C₂¹¹⁺ at a bond length of 5, lowest δg state: a moment bootstrap for the energy, and which identities to add

An electron moves around two fixed nuclei on the z axis: A, of charge 6, at z = −2.5, and B, of charge 6, at z = 2.5. Its distances are a from A and b from B. E is the lowest level with angular momentum 2 about the z axis. In atomic units, without the constant Coulomb energy between A and B,
  H = −∇²/2 + V, with V = −6/a − 6/b.
A large variational calculation gives E ≈ −3.19728 (computed), and the continuum for this symmetry starts at 0. The task is to prove a lower bound without a basis set.

Use the prolate spheroidal coordinates λ = (a + b)/5 and μ = (a − b)/5, and let p = λ² − μ², so that λ ≥ 1, −1 ≤ μ ≤ 1 and V = −24λ/(5p). The lowest state is unique and has no nodes beyond those that its symmetry forces, so it is χ times a function of λ and μ that is even in μ, where χ = (x + iy)². As ∇²χ = 0, ∇²(χf) = χΔf, where Δf = ∇²f + 2∇χ·∇f/χ. Then
  |∇λ|² = 4(λ² − 1)/(25p), |∇μ|² = 4(1 − μ²)/(25p), ∇λ·∇μ = 0, Δλ = 24λ/(25p), Δμ = −24μ/(25p).

Let ψ be the lowest state, ⟨X⟩ the mean of X with weight |ψ|², and g = ∇ ln(ψ/χ). For any function f, ⟨f(H − E)⟩ = 0, which after integrating by parts reads
  ⟨f|g|²/2 + f(V − E) − Δf/4⟩ = 0.
For any vector field Y, integrating by parts gives
  ⟨Y·g + div Y/2⟩ = 0,
where div includes the weight |χ|², so that div(h∇v) = ∇h·∇v + hΔv. Here Y and ∇f must stay bounded near the charges, have no jumps, and grow at most like a power, so that no boundary term is left. The bootstrap keeps a few of these identities, forgets that they come from a wave function, and allows any probability distribution of the configuration and of g that satisfies them. The bound is the lowest energy of any allowed distribution. An identity that this distribution already satisfies can't improve it alone. One that it violates may not either, if other distributions tie with it. To prove a bound, add the identities with multipliers, so that f and Y become sums. Completing the square in g gives
  ⟨f(V − E) − Δf/4 + div Y/2 − |Y|²/(2f)⟩ ≤ 0, provided that f ≥ 0.
So if the function in these brackets is nowhere negative with E₀ in place of E, then (E − E₀)⟨f⟩ ≥ 0, and E ≥ E₀. “Proved” means that this was verified rigorously for all configurations by Bernstein subdivision. Proved bounds are rounded down, and the gaps and their percentages come from the bounds and E as printed. Limits are for ε → 0⁺, and a vanishing probability can still add to a mean that is large there. The distributions are rounded, so they meet even the kept identities only to within about 3% of their terms.

Each round scans a list of 26 simple identities for single additions, taking each f with its matching Y. It also looks for groups, by adding all the identities up to some degree and, if they gain, dropping the least useful in turn. It sets aside additions that gain too little, are numerically doubtful, or would bring more than 6 new identities or 17 in all. Of the rest it keeps the one with the largest estimate of ln(old gap/new gap)/(n + 1), even if another has a better bound. Here n is the number of identities added, and the gap is to the computed E. Any other additions shown are picked afterwards, and only if their bounds are worse and don't nearly tie. The tests on the distributions also come afterwards, and play no part in the choice.

Start with (1) and (2):
  (1) f = 1: ⟨|g|²⟩/2 − 24⟨λ/p⟩/5 − E = 0.
  (2) Y = ∇λ: ⟨∇λ·g⟩ + 12⟨λ/p⟩/25 = 0.
With f = 1 and Y = 10∇λ, E ≥ −8 is proved, which leaves a gap of 4.8 to the computed E.
The allowed distribution with the lowest energy is about this one (computed), which no wave function has:
  probability 1 at λ = 2, μ = 1 (on the axis, 2.5 from B), with g = −10∇λ
  probability 5.3ε at λ = 1 + ε, μ = 1 (at B), with g = −10∇λ

Round 1. Some of the candidate identities, tested on this distribution with E = −8:
  (3) Y = μ∇μ: ⟨μ∇μ·g⟩ + 2⟨1/p⟩/25 − 14⟨μ²/p⟩/25 = 0.
    Here the left side is 0 + 0.24 − 1.67 ≈ −1.43.
  (4) f = λ²: ⟨λ²|g|²⟩/2 + 2⟨1/p⟩/25 − 14⟨λ²/p⟩/25 − 24⟨λ³/p⟩/5 − E⟨λ²⟩ = 0.
    Here the left side is 32.0 + 0.2 − 2.2 − 25.5 + 32.0 ≈ 36.5.
  (5) Y = λ²∇λ: ⟨λ²∇λ·g⟩ + 16⟨λ³/p⟩/25 − 4⟨λ/p⟩/25 = 0.
    Here the left side is −6.40 + 3.40 − 0.53 ≈ −3.53.
  (6) f = λ: ⟨λ|g|²⟩/2 − 6⟨λ/p⟩/25 − 24⟨λ²/p⟩/5 − E⟨λ⟩ = 0.
    Here the left side is 16.0 − 0.8 − 19.1 + 16.0 ≈ 12.1.
  (7) Y = λ∇λ: ⟨λ∇λ·g⟩ + 14⟨λ²/p⟩/25 − 2⟨1/p⟩/25 = 0.
    Here the left side is −3.20 + 2.23 − 0.24 ≈ −1.21.
Adding identities to those kept so far would give (computed):
  (3): E ≥ −3.4
  (4) and (5): no gain (meaning under about 1% of what is left to gain)
  (6) and (7): no gain
Keep (3). With f = 1 and Y = 5.6∇λ − 5.6μ∇μ, E ≥ −3.354 is proved, which leaves a gap of 0.16.
The allowed distribution with the lowest energy is about this one (computed), which no wave function has:
  probability 1 at λ = 1.301, μ = 0.74 (1.4 from B), with g = −5.6∇λ + 4.14∇μ

Round 2. Some of the candidate identities, tested on this distribution with E = −3.354:
  (4) as above.
    Here the left side is 3.49 + 0.07 − 0.83 − 9.23 + 5.68 ≈ −0.82.
  (5) as above.
    Here the left side is −0.92 + 1.23 − 0.18 ≈ 0.13.
  (8) Y = λμ∇μ: ⟨λμ∇μ·g⟩ + 2⟨λ/p⟩/25 − 14⟨λμ²/p⟩/25 = 0.
    Here the left side is 0.252 + 0.091 − 0.348 ≈ −0.005.
  (6) as above.
    Here the left side is 2.68 − 0.27 − 7.10 + 4.36 ≈ −0.33.
  (7) as above.
    Here the left side is −0.705 + 0.828 − 0.070 ≈ 0.053.
  (9) Y = μ³∇μ: ⟨μ³∇μ·g⟩ + 6⟨μ²/p⟩/25 − 18⟨μ⁴/p⟩/25 = 0.
    Here the left side is 0.106 + 0.115 − 0.189 ≈ 0.032.
Adding identities to those kept so far would give (computed):
  (4) and (5): E ≥ −3.347
  (8): no gain
  (6) and (7): E ≥ −3.340
  (9): E ≥ −3.273
Keep (9). With f = 1 and Y = 5.5∇λ + (2.5μ³ − 7.13μ)∇μ, E ≥ −3.276 is proved, which leaves a gap of 0.079.
The allowed distribution with the lowest energy is about this one (computed), which no wave function has:
  probability 0.923 at λ = 1.306, μ = 0.67 (1.6 from B), with g = −5.5∇λ + 4.03∇μ
  probability 0.077 at λ = 1.31, μ = 1 (on the axis, 0.78 from B), with g = −5.5∇λ + 4.63∇μ

Round 3. Some of the candidate identities, tested on this distribution with E = −3.276:
  (4) as above.
    Here the left side is 3.36 + 0.07 − 0.80 − 9.01 + 5.59 ≈ −0.79.
  (5) as above.
    Here the left side is −0.89 + 1.20 − 0.18 ≈ 0.13.
  (6) as above.
    Here the left side is 2.57 − 0.26 − 6.90 + 4.28 ≈ −0.31.
  (7) as above.
    Here the left side is −0.684 + 0.805 − 0.067 ≈ 0.054.
  (10) Y = μ⁵∇μ: ⟨μ⁵∇μ·g⟩ + 2⟨μ⁴/p⟩/5 − 22⟨μ⁶/p⟩/25 = 0.
    Here the left side is 0.035 + 0.102 − 0.153 ≈ −0.016.
Adding identities to those kept so far would give (computed):
  (4) and (5): no gain
  (6) and (7): E ≥ −3.271
  (10): E ≥ −3.235
Keep (10). With f = 1 and Y = 5.5∇λ + (−9.04μ + 8μ³ − 4μ⁵)∇μ, E ≥ −3.236 is proved, which leaves a gap of 0.039.
The allowed distribution with the lowest energy is about this one (computed), which no wave function has:
  probability 0.6 at λ = 1.311, μ = 0.53 (2.0 from B), with g = −5.5∇λ + 3.77∇μ
  probability 0.4 at λ = 1.309, μ = 0.85 (1.1 from B), with g = −5.5∇λ + 4.55∇μ

Round 4. Some of the candidate identities, tested on this distribution with E = −3.236:
  (6) as above.
    Here the left side is 2.55 − 0.26 − 6.76 + 4.24 ≈ −0.23.
  (11) f = μ²: ⟨μ²|g|²⟩/2 − 2⟨1/p⟩/25 + 14⟨μ²/p⟩/25 − 24⟨λμ²/p⟩/5 − E⟨μ²⟩ = 0.
    Here the left side is 0.94 − 0.07 + 0.23 − 2.57 + 1.48 ≈ 0.01.
  (12) Y = μ²∇λ: ⟨μ²∇λ·g⟩ + 12⟨λμ²/p⟩/25 = 0.
    Here the left side is −0.257 + 0.257 ≈ 0.000.
  (4) as above.
    Here the left side is 3.35 + 0.07 − 0.79 − 8.86 + 5.55 ≈ −0.68.
  (7) as above.
    Here the left side is −0.678 + 0.789 − 0.066 ≈ 0.045.
  (5) as above.
    Here the left side is −0.89 + 1.18 − 0.17 ≈ 0.12.
  (8) as above.
    Here the left side is 0.216 + 0.086 − 0.300 ≈ 0.002.
Adding identities to those kept so far would give (computed):
  (4), (6), (11) and (12): E ≥ −3.214
  (11) and (12): E ≥ −3.233
  (6) and (7): E ≥ −3.234
  (4) and (5): E ≥ −3.235
  (8): no gain
Keep (4), (6), (11) and (12). Leaving one of them out would give, for example (computed):
  (6), (11) and (12) alone: E ≥ −3.233
  (4), (6) and (11) alone: E ≥ −3.218
With f = 1 − 0.185λ + 0.04λ² + 0.336μ² and Y = (4.42 + 2μ²)∇λ + (−7.42μ + 5μ³ − 3μ⁵)∇μ, E ≥ −3.2149 is proved, which leaves a gap of 0.018.
The allowed distribution with the lowest energy is left out, because once rounded it would make an addition that gains look useless.

Round 5. Some of the candidate identities:
  (13) f = μ⁴: ⟨μ⁴|g|²⟩/2 − 12⟨μ²/p⟩/25 + 36⟨μ⁴/p⟩/25 − 24⟨λμ⁴/p⟩/5 − E⟨μ⁴⟩ = 0.
  (14) Y = μ⁴∇λ: ⟨μ⁴∇λ·g⟩ + 12⟨λμ⁴/p⟩/25 = 0.
  (15) f = λ³: ⟨λ³|g|²⟩/2 + 6⟨λ/p⟩/25 − 24⟨λ³/p⟩/25 − 24⟨λ⁴/p⟩/5 − E⟨λ³⟩ = 0.
  (16) Y = λ³∇λ: ⟨λ³∇λ·g⟩ + 18⟨λ⁴/p⟩/25 − 6⟨λ²/p⟩/25 = 0.
Adding identities to those kept so far would give (computed):
  (13) and (14): E ≥ −3.2060
  (7): no gain
  (15) and (16): E ≥ −3.2141
  (8): no gain
  (5): E ≥ −3.2141
Keep (13) and (14). Leaving one of them out would give, for example (computed):
  (13) alone: E ≥ −3.2140
  (14) alone: no gain
With f = 1 − 0.224λ + 0.048λ² + 1.615μ² − 1.28μ⁴ and Y = (4.1952 + 9μ² − 7μ⁴)∇λ + (−7.005μ − 2.29μ³ + 3μ⁵)∇μ, E ≥ −3.2064 is proved, which leaves a gap of 0.0091.
The allowed distribution with the lowest energy is left out, because once rounded it would make an addition that gains look useless.

Round 6. Some of the candidate identities:
  (17) Y = μ⁶∇λ: ⟨μ⁶∇λ·g⟩ + 12⟨λμ⁶/p⟩/25 = 0.
  (18) f = λμ²: ⟨λμ²|g|²⟩/2 − 2⟨λ/p⟩/25 + 8⟨λμ²/p⟩/25 − 24⟨λ²μ²/p⟩/5 − E⟨λμ²⟩ = 0.
  (19) Y = λμ²∇λ: ⟨λμ²∇λ·g⟩ + 14⟨λ²μ²/p⟩/25 − 2⟨μ²/p⟩/25 = 0.
  (20) f = μ⁶: ⟨μ⁶|g|²⟩/2 − 6⟨μ⁴/p⟩/5 + 66⟨μ⁶/p⟩/25 − 24⟨λμ⁶/p⟩/5 − E⟨μ⁶⟩ = 0.
Adding identities to those kept so far would give (computed):
  (5): E ≥ −3.2057
  (18) and (19): E ≥ −3.2051
  (7): E ≥ −3.2056
  (7), (17) and (20): E ≥ −3.2033
Keep (7), (17) and (20). Leaving one of them out would give, for example (computed):
  (7) and (17) alone: E ≥ −3.2056
  (7) and (20) alone: E ≥ −3.2056
With f = 1 − 0.104λ + 0.04λ² + 0.9105μ² − 1.454μ⁴ + 0.8μ⁶ and Y = (4.451 + 0.5λ + 5μ² − 8μ⁴ + 4.4μ⁶)∇λ + (−9.052μ + 5.287μ³ − 1.4μ⁵)∇μ, E ≥ −3.2035 is proved, which leaves a gap of 0.0062.
One more round was tried, but did not end in a better proved bound.

With 14 identities, the gap is 0.13% of the first one, and 0.19% of the binding energy.